Which of P, Q, G, T1 and T2 are needed: 7 electrons in 7 orbitals of the cyclopropylmethyl radical with its C3–C4 bond stretched to 1.70 Å

The cyclopropylmethyl radical (C₄H₇, SMILES [CH2]C1CC1, with its heavy atoms numbered from the left), with its C3–C4 bond stretched from 1.49 to 1.70 Å. Bond lengths in Å: C1–C2 1.44; C2–H7 1.09. We keep 7 electrons in 7 delocalized ROHF/6-31G orbitals of the doublet, named by their main parts, and freeze the other 24. Filled in the mean field: 1 = σ(C1–C2) + σ(C2–H7), 2 = σ(C1–C2) − σ(C2–H7), 3 = σ(C3–C4). Half filled: 4 = p(C1). Empty: 5 = σ*(C3–C4), 6 = σ*(C2–H7), 7 = σ*(C1–C2).

H = Σ h_pq E_pq + ½ Σ (pq|rs)(E_pq E_rs − δ_qr E_ps), where E_pq = a_p†a_q + b_p†b_q, and a and b annihilate up and down electrons. Our bounds are for this finite model, defined by these rounded integrals, with h_pq = h_qp, (pq|rs) = (qp|rs) = (rs|pq) and all others zero. Repulsion integrals under 8 were replaced by their mean field. All energies are in millihartree.
h11 = −3280, h22 = −2909, h33 = −2291, h44 = −2176, h55 = −1763, h66 = −2075, h77 = −2181, h12 = −81, h13 = −5, h16 = −210, h17 = 113, h23 = 1, h26 = 228, h27 = 107, h36 = 6, h37 = −8, h45 = −1, h67 = 46
(11|11) = 632, (11|22) = 516, (11|33) = 245, (11|44) = 412, (11|55) = 251, (11|66) = 511, (11|77) = 582, (22|22) = 561, (22|33) = 262, (22|44) = 317, (22|55) = 267, (22|66) = 561, (22|77) = 487, (33|33) = 552, (33|44) = 206, (33|55) = 537, (33|66) = 248, (33|77) = 264, (44|44) = 522, (44|55) = 212, (44|66) = 281, (44|77) = 446, (55|55) = 564, (55|66) = 252, (55|77) = 269, (66|66) = 629, (66|77) = 456, (77|77) = 626
(12|12) = 123, (14|14) = 25, (16|16) = 73, (17|17) = 92, (24|24) = 12, (26|26) = 110, (27|27) = 76, (35|35) = 150, (47|47) = 25, (67|67) = 44
(11|12) = 51, (11|13) = 14, (11|16) = 71, (11|17) = −31, (11|26) = −60, (11|67) = −44, (22|12) = −52, (22|13) = 11, (22|16) = 30, (22|17) = −44, (22|23) = −14, (22|27) = −37, (22|36) = −8, (22|67) = 29, (33|13) = −20, (33|16) = 15, (33|17) = −21, (33|23) = 12, (33|26) = −28, (33|27) = −40, (33|36) = 10, (33|67) = 15, (44|12) = 90, (44|17) = 73, (44|26) = −51, (44|27) = 53, (44|37) = 8, (44|67) = −56, (55|13) = −19, (55|16) = 16, (55|17) = −22, (55|23) = 11, (55|26) = −30, (55|27) = −41, (55|36) = 10, (55|67) = 16, (66|12) = −94, (66|13) = 13, (66|16) = 47, (66|17) = −75, (66|23) = −17, (66|26) = 23, (66|27) = −32, (66|36) = −10, (66|67) = 35, (77|12) = 89, (77|13) = 9, (77|16) = 49, (77|26) = −91, (77|27) = −25, (77|37) = 9, (77|67) = −37
(12|17) = 36, (12|23) = 11, (12|26) = −49, (12|27) = 14, (12|67) = −45, (14|24) = 16, (14|47) = 23, (15|35) = −8, (16|17) = −40, (16|26) = −59, (16|27) = −34, (16|67) = −16, (17|27) = 58, (17|67) = −20, (24|47) = 15, (26|27) = 35, (26|67) = 22, (27|67) = −29, (46|47) = −8

We want the energy E of the lowest doublet to within 2. In which order should the standard conditions be added, and which make others redundant? The variational 2-RDM (two-electron reduced density matrix) lower bound, or bootstrap, is a semidefinite program. Its unknowns are the one- and two-body moments (expectation values), and it minimizes ⟨H⟩ under conditions that the true state meets. The moments that it finds, the minimizer, need not be those of any state. They can be taken real, and averaged over spin rotations and the changes of orbitals' signs that leave H unchanged. For an open shell, averaging over rotations makes the program smaller but the bound weaker. They obey the sum rules ⟨N⟩ = 7, ⟨E_pq N⟩ = 7⟨E_pq⟩ and ⟨S²⟩ = ¾. The usual conditions are ⟨O†O⟩ ≥ 0 for every O that removes two electrons (the P condition), adds two (Q) or moves one (G), and each splits into a singlet and a triplet block by the spin of O. We start with Q alone. We leave aside doublet T2, which is by far the largest block. At each step we try several further conditions, and keep the cheapest that meets the target, or else the cheapest that gains at least two thirds as much as the best.

For orbital 1, say, α1 = a1†a1, β1 = b1†b1, α1′ = 1 − α1, n1 = E11, m1 = 2 − n1, q1 = n1 − 1, S1 is its spin, and z1, s1 and d1 project on zero, single and double occupation. A configuration lists the number of electrons in each orbital. The upper bound comes from a truncated configuration-interaction (CI) trial state, here multireference CISD (up to two electrons moved from 2221000 or 2201200), at −11760.806. Its main configurations, with their weights rounded down, are 2221000 96.7%, 2201200 1.6%, 2021020 0.39%, 1121020 0.20%, 1121002 0.16%, 0221002 0.15%. We build several such states with the help of full CI, which is affordable here, and pick one with a small error. Full CI also guides the search, by showing how much is left to gain. Numbers are computed in floating point unless they are called proved. Proved bounds are rounded outwards. Unproved energies and gains can be off by 1 in their last digit, as we round them so that they add up. Working uses the printed numbers, an expectation value given without working uses the unrounded moments, and a 0 may be a small number rounded.

Step 1. Q alone gives −14056.544, which leaves a gap of 2295.738. We show a few of the moments, rounded, in units of 10⁻³. We mostly pick ones that differ a lot from the trial state's, or that a test below depends on.
moment | meaning | trial state | minimizer
d5 | σ*(C3–C4) doubly occupied | 17 | −2500
d7 | σ*(C1–C2) doubly occupied | 5 | −1702
n5n7 | electrons in σ*(C3–C4) times electrons in σ*(C1–C2) | 0 | 7808
S5·S7 | spin correlation of σ*(C3–C4) and σ*(C1–C2) | 0 | −1740
E72 | an electron from orbital 2 to σ*(C1–C2) | −1 | −305
E76 | an electron from σ*(C2–H7) to σ*(C1–C2) | 1 | 1434
E76n7 | an electron from σ*(C2–H7) to σ*(C1–C2), times electrons in σ*(C1–C2) | −1 | 1434
Against the trial state, the minimizer changes the terms of H that move no electrons by −1966.57. Among the others, it saves most on moving an electron from σ*(C2–H7) to σ*(C1–C2) (−341.49).

To find the numbered tests, we scan thousands of simple inequalities at the minimizer, and pick a few that it breaks, favouring short ones with a large estimated gain.

(1) This tests the amplitude for moving an electron from σ*(C2–H7) to σ*(C1–C2) with the P operators u = a6b7 and v = a7b7.
⟨u†u⟩ = ⟨α6β7⟩ = ⟨¼ n6n7 − ⅓ S6·S7⟩ = ¼(−2927) − ⅓(0) ≈ −732, which is already impossible
⟨v†v⟩ = ⟨α7β7⟩ = ⟨d7⟩ = −1702, which is already impossible
⟨u†v⟩ = ⟨a7†a6β7⟩ = ⟨½ E76n7⟩ = ½(1434) = 717
For O = u − v, ⟨O†O⟩ = −732 + (−1702) − 2(717) = −3868, which is impossible. The trial state gives 6.7.

(2) X = β6 + α7 + β7 − α5 takes integer values, so X(X − 1) ≥ 0.
⟨½X(X − 1)⟩ = ⟨α5 − α5β6 − α5α7 − α5β7 + β6α7 + β6β7 + α7β7⟩ = −750 − 174 − 1372 − 2532 + (−732) + (−732) + (−1702) = −7994, which is impossible. The trial state gives 22.4.

Erdahl's T1 condition is ⟨O†O + OO†⟩ ≥ 0 for any sum O of products of three annihilators. The three-body terms cancel. T2 is like T1, but for products of a creator followed by two annihilators. Doublet or quartet limits O to that spin.
A condition's cost is its number of Lagrange multipliers: one for an equation or inequality, and r(r + 1)/2 for each spin block with r rows, which makes 3724 for P, Q and G. Its least eigenvalue is that of its matrix at the current minimizer, in the moments' units, with a row for each distinct product of operators. Its gain is the rise in the bound when we add it and solve again.
condition | cost | least eigenvalue | gain
singlet P | 406 | −2500 | 1744.969
triplet P | 231 | −750 | 1123.046
singlet G | 1225 | −8750 | 2261.482
triplet G | 1225 | −4250 | 1974.221
doublet T1 | 6328 | −2500 | 2254.660
quartet T1 | 630 | −750 | 1078.488
quartet T2 | 10878 | −4250 | 2217.698
We keep singlet P, and the gap falls to 550.769.

Step 2.
moment | meaning | trial state | minimizer
q4n6 | excess electrons in p(C1) times electrons in σ*(C2–H7) | 0 | 2120
S4·S6 | spin correlation of p(C1) and σ*(C2–H7) | 0 | 541
S5·S7 | spin correlation of σ*(C3–C4) and σ*(C1–C2) | 0 | 516
E76 | an electron from σ*(C2–H7) to σ*(C1–C2) | 1 | −3
E76q4 | an electron from σ*(C2–H7) to σ*(C1–C2), times excess electrons in p(C1) | 0 | 1719

(3) This tests the amplitude for moving an electron from σ*(C2–H7) to σ*(C1–C2) with the T1 operators u = a4b4a7 and v = a4b4a6, writing (u,v) for ⟨u†v + vu†⟩.
(u,u) = ⟨α4β4α7 + α4′β4′α7′⟩ = ⟨½ − ½ q4 − ½ s4 + ½ q4n7⟩ = 500 − ½(0) − ½(1000) + ½(−594) = −297, which is already impossible
(v,v) = ⟨α4β4α6 + α4′β4′α6′⟩ = ⟨½ − ½ q4 − ½ s4 + ½ q4n6⟩ = 500 − ½(0) − ½(1000) + ½(2120) = 1060
(u,v) = ⟨−a7†a6 + a7†a6α4 + a7†a6β4⟩ = ⟨½ E76q4⟩ = ½(1719) = 859.5
For O = 2u − v, (O,O) = 4(−297) + 1060 − 4(859.5) = −3566, which is impossible. The trial state gives 0.

(4) This tests the amplitude for moving an electron from σ*(C2–H7) to σ*(C1–C2) with the T2 operators u = b6†a4b4 and v = b7†a4b4.
(u,u) = ⟨α4β4β6′ + α4′β4′β6⟩ = ⟨½ + ½ q4 − ½ s4 − ½ q4n6⟩ = 500 + ½(0) − ½(1000) − ½(2120) = −1060, which is already impossible
(v,v) = ⟨α4β4β7′ + α4′β4′β7⟩ = ⟨½ + ½ q4 − ½ s4 − ½ q4n7⟩ = 500 + ½(0) − ½(1000) − ½(−594) = 297
(u,v) = ⟨b7†b6 − b7†b6α4 − b7†b6β4⟩ = ⟨−½ E76q4⟩ = −½(1719) = −859.5
For O = 2u + v, (O,O) = 4(−1060) + 297 + 4(−859.5) = −7381, which is impossible. The trial state gives 0.

condition | cost | least eigenvalue | gain
triplet P | 231 | −606 | 465.259
singlet G | 1225 | −1581 | 531.510
triplet G | 1225 | −528 | 436.406
doublet T1 | 6328 | −738 | 541.766
quartet T1 | 630 | −593 | 501.808
quartet T2 | 10878 | −865 | 542.620
We keep triplet P, and the gap falls to 85.510.

Step 3.
moment | meaning | trial state | minimizer
n5 | electrons in σ*(C3–C4) | 34 | 120
z2 | orbital 2 empty | 6 | 48
S4·S5 | spin correlation of p(C1) and σ*(C3–C4) | 0 | 50
E71 | an electron from orbital 1 to σ*(C1–C2) | 0 | −12
E71q4 | an electron from orbital 1 to σ*(C1–C2), times excess electrons in p(C1) | 0 | −215

(5) This tests the amplitude for moving an electron from orbital 1 to σ*(C1–C2) with the T1 operators u = a1a4b4, v = a2a4b4 and w = a4b4a7.
(u,u) = ⟨α1α4β4 + α1′α4′β4′⟩ = ⟨½ + ½ q4 − ½ s4 − ½ m1q4⟩ = 500 + ½(0) − ½(1000) − ½(24) = −12, which is already impossible
(v,v) = ⟨α2α4β4 + α2′α4′β4′⟩ = ⟨½ + ½ q4 − ½ s4 − ½ m2q4⟩ = 500 + ½(0) − ½(1000) − ½(12) = −6, which is already impossible
(w,w) = ⟨α4β4α7 + α4′β4′α7′⟩ = ⟨½ − ½ q4 − ½ s4 + ½ q4n7⟩ = 500 − ½(0) − ½(1000) + ½(0) = 0
(u,v) = ⟨−a2†a1 + a2†a1α4 + a2†a1β4⟩ = ⟨½ E21q4⟩ = ½(12) = 6
(u,w) = ⟨−a7†a1 + a7†a1α4 + a7†a1β4⟩ = ⟨½ E71q4⟩ = ½(−215) = −107.5
(v,w) = ⟨−a7†a2 + a7†a2α4 + a7†a2β4⟩ = ⟨½ E72q4⟩ = ½(−170) = −85
For O = u + v + w, (O,O) = −12 + (−6) + 0 + 2(6) + 2(−107.5) + 2(−85) = −391, which is impossible. The trial state gives 0.

(6) The spin of orbital 2 can't pair fully with orbital 1 and σ*(C1–C2) at once. They have spin j ≤ 1, and its product with a spin ½ is at least −(j + 1)/2. So S2·(S1 + S7) ≥ −s2.
⟨s2 + S1·S2 + S2·S7⟩ = −45 + (−12) + 0 = −57, which is impossible. The trial state gives 1.7.

condition | cost | least eigenvalue | gain
singlet G | 1225 | −221 | 73.133
triplet G | 1225 | −33 | 7.845
doublet T1 | 6328 | −143 | 76.531
quartet T1 | 630 | −60 | 39.250
quartet T2 | 10878 | −89 | 77.366
The last addition has cut the gain of triplet G from 436.406 to 7.845. We keep singlet G, and the gap falls to 12.377.

Step 4.
moment | meaning | trial state | minimizer
d7 | σ*(C1–C2) doubly occupied | 5 | 12
z1 | orbital 1 empty | 3 | 11
S3·S4 | spin correlation of σ(C3–C4) and p(C1) | 0 | 9
S4·S5 | spin correlation of p(C1) and σ*(C3–C4) | 0 | 9
E72² | a pair from orbital 2 to σ*(C1–C2) | −75 | −138
Against the trial state, the minimizer changes the terms of H that move no electrons by +11.31. Among the others, it saves most on moving a pair from orbital 2 to σ*(C1–C2) (−4.74), then two electrons from orbital 1 to σ*(C2–H7) and σ*(C1–C2) (−4.20), then an electron from orbital 1 to σ*(C1–C2) (−3.96).

(7) This tests the spins and occupations of orbitals 1 and 2 with the G operators u = b1†a1 and v = b2†a2.
⟨u†u⟩ = ⟨α1β1′⟩ = ⟨½ m1 − z1⟩ = ½(16) − 11 = −3, which is already impossible
⟨v†v⟩ = ⟨α2β2′⟩ = ⟨½ m2 − z2⟩ = ½(17) − 13 = −4.5, which is already impossible
⟨u†v⟩ = ⟨−a1†b2†b1a2⟩ = ⟨⅔ S1·S2⟩ = ⅔(−5) ≈ −3.3
For O = u + v, ⟨O†O⟩ = −3 + (−4.5) + 2(−3.3) = −14.1, which is impossible. The trial state gives 1.2.

(8) X = α4 + α7 − β7 takes integer values, so X(X − 1) ≥ 0.
⟨½X(X − 1)⟩ = ⟨β7 + α4α7 − α4β7 − α7β7⟩ = 8 + 1 − 6 − 12 = −9, which is impossible. The trial state gives 1.3.

condition | cost | least eigenvalue | gain
triplet G | 1225 | −21 | 8.804
doublet T1 | 6328 | −12 | 10.190
quartet T1 | 630 | −6.4 | 5.613
quartet T2 | 10878 | −20 | 10.881
We keep quartet T2, and the gap falls to 1.496.

That meets the target. Have later blocks made earlier ones redundant? We try without each, as long as one of P, Q and G stays whole to keep the moments bounded.
without | cost saved | gap
singlet Q | 406 | 3.190
triplet Q | 231 | 1.496
singlet P | 406 | 3.087
triplet P | 231 | 1.496
singlet G | 1225 | 8.144
quartet T2 | 10878 | 12.377
We drop triplet Q, the most costly that the target can spare.

without | cost saved | gap
singlet Q | 406 | 3.190
singlet G | 1225 | 8.162
quartet T2 | 10878 | 17.734
The target needs each of these.

T2′ extends T2 by letting each of its two squares add its own single annihilators, on any of the same orbitals, to O.
We are left with singlet Q, singlet P, triplet P, singlet G and quartet T2, which cost 13146 and leave 1.496. For comparison, P, Q and G leave 3.573, and all nine blocks leave 0.412. Adding all of T2′ to those, at a cost of 74781, would leave 0.243.

For the member of the multiplet with Sz = S, which S₊ annihilates, instead of the average over rotations, P, Q and G alone would cost 10675 and leave an energy gap of 1.417.

For the conditions that we kept, the Lagrange multipliers write H as a constant plus terms with nonnegative expectation values (a sum-of-squares certificate, too long to print). Rounding them and the trial state, checking in exact arithmetic and rounding the result outwards proves −11762.303 ≤ E ≤ −11760.806.
Evaluating the certificate in the trial state shows where the remaining gap is, rounded so as to add up: 0.064 in singlet Q, 0.082 in singlet P, 0.298 in singlet G and 1.052 in quartet T2. The other condition has under 0.001. Full CI gives −11761.036, so 0.230 of the gap is the trial state's own error.